Gap of a valence-bond solid of spin 1

An infinite chain repeats the sites A, B, C, of spins 1, 1, 1. H = Σhᵢ has P(2) on AB, 4P(2) on BC and 4P(2) on CA, where P(J) projects two neighbours on total spin J. Bound the bulk gap Δ.

All bounds are rounded outwards (lower ones down, upper ones up). The percentage width comes from the printed bounds, as does the percentage after “at least”, which is rounded down.

The ground state Ω has n = 1, 1, 1 spin-½ singlets on AB, BC, CA, which caps J at 1, 1, 1, and is unique by the AKLT argument. With x = Sᵢ·Sᵢ₊₁:
AB: J = 0, 1, 2 has x = −2, −1, 1, so h = (x + 2)(x + 1)/6
BC, CA: J = 0, 1, 2 has x = −2, −1, 1, so h = 2(x + 2)(x + 1)/3

Upper bounds. The single mode ΣuᵢSᵢᶻΩ is orthogonal to Ω. Sᵢᶻ raises a bond's total spin J by at most 1, so the bond costs K|uᵢ − uᵢ₊₁|², with K the product of the top J's probability, the mean squared matrix element and the first penalty. Correlations are ⟨SᵢᶻSⱼᶻ⟩ = (Sᵢ+1)(Sⱼ+1)/3 times −n/(n+2) for each bond between.
bond | J: probability | squared element | K | −n/(n+2)
AB | 0: 1/3, 1: 2/3 | 1 → 2: 5/18 | 5/27 | −1/3
BC | 0: 1/3, 1: 2/3 | 1 → 2: 5/18 | 20/27 | −1/3
CA | 0: 1/3, 1: 2/3 | 1 → 2: 5/18 | 20/27 | −1/3
For uᵢ = (−1)ⁱ a cell has energy 20/3 and squared norm 6, so Δ ≤ 10/9. Multiplying uᵢ by 4, 4, −3 on A, B, C changes these to 40/3 and 282/13, so Δ ≤ 260/423. Optimizing a plane wave that alters Ω's matrix-product tensors on 1, 2, 3, 4, 5 sites (6, 18, 48, 132, 366 parameters, 0.6 s) gives Δ ≤ 0.614, 0.6008, 0.60000, 0.59992, 0.59990 at a phase per cell of π. On 4 sites, waves with Sᶻ = 0, 1, 2 give 0.59992, 0.59992, 1.36.

On three sites the penalized spins of the two bonds overlap by 6j symbols. The lowest sectors of h₁ + h₂ with several states in which both bonds can be penalized:
sites | total spin | bond spins | overlaps | least nonzero level
ABC | 1 | 2 × 2 | [[1/6]] | 9E² − 45E + 35 = 0, E = (15 − √85)/6
ABC | 2 | 2 × 2 | [[1/2]] | E² − 5E + 3 = 0, E = (5 − √13)/2
BCA | 1 | 2 × 2 | [[1/6]] | 10/3
BCA | 2 | 2 × 2 | [[1/2]] | 2
CAB has the same least levels as ABC.
Over all sectors, listed or not, the nonzero levels are at least 0.6972 on ABC and CAB; 2 on BCA. As H² ≥ Σ(hᵢ + hᵢ₊₁)² − Σhᵢ², and h² is at most its largest weight times h, H² ≥ γH holds with γ, set by BC, equal to 0.6972 + 2 − 4, which is not positive.

Lower bounds. Let εₘ be the least nonzero level of m consecutive terms with open ends. Terms more than 1 apart commute, so their products are ≥ 0, and ‖h‖ ≤ 4. Squaring the block and adding its translates, as Knabe did, then gives Δ ≥ (mεₘ − 4)/(m − 1). Gosset and Mozgunov's weights j(m + 1 − j) on the terms give (ε₇ − 1/3) at m = 7. More flexibly, a semidefinite program makes Σᵢⱼhᵢhⱼ/(m − |i − j|) − γΣhᵢ/m + Y⊗1 − 1⊗Y ≥ 0 on the block, where Y acts on the excited states of m − 1 terms, within each total spin. Over all translates Y cancels and only distant products are missing, so H² ≥ γH and Δ ≥ γ.
m | largest matrix | εₘ ≥ | its total spin and sites | Knabe | Gosset–Mozgunov | unknowns in Y | γ | seconds
2 | 3 | 0.6972 | 2, ABC | none | none | 3 | none | 0.03
3 | 6 | 0.6157 | 2, CABC | none | none | 21 | 0.519 | 0.1
4 | 15 | 0.6275 | 1, BCABC | none | none | 138 | 0.5907 | 0.2
5 | 40 | 0.6233 | 2, ABCABC | none | 0.0567 | 918 | 0.5986 | 0.6
6 | 105 | 0.6060 | 2, CABCABC | none | 0.184 | 6378 | 0.59924 | 50
7 | 280 | 0.6132 | 1, BCABCABC | 0.0487 | 0.279 | – | not run | 0.5

What mattered at m = 5. Each version of that inequality is limited by a worst block state (uncertified), whose products at distance 0, 1, … add up to about the best γ, in units of its energy. With Y = 0 it has 9, 37, 8, 37, 9% of its energy on successive terms (averaged over degenerate states), whereas Y forces equal shares, on average over where the block starts.
version | % of its energy in the leading parts of h | products by distance | γ
Y = 0 | AB(2): 82, BC(2): 9, CA(2): 9 | 1.532, −1.164, 0.075, 0.002, 0.0001 | 0.444
no products beyond distance 1 | AB(2): 76, BC(2): 12, CA(2): 12 | 1.712, −1.249 | 0.462
full | AB(2): 84, BC(2): 8, CA(2): 8 | 1.477, −0.935, 0.053, 0.003, 0.0004 | 0.5986

So 0.59924 ≤ Δ ≤ 0.59990, a width of 0.11% of the upper bound. The bound from the best explicit u above is too high by at least 2.4%.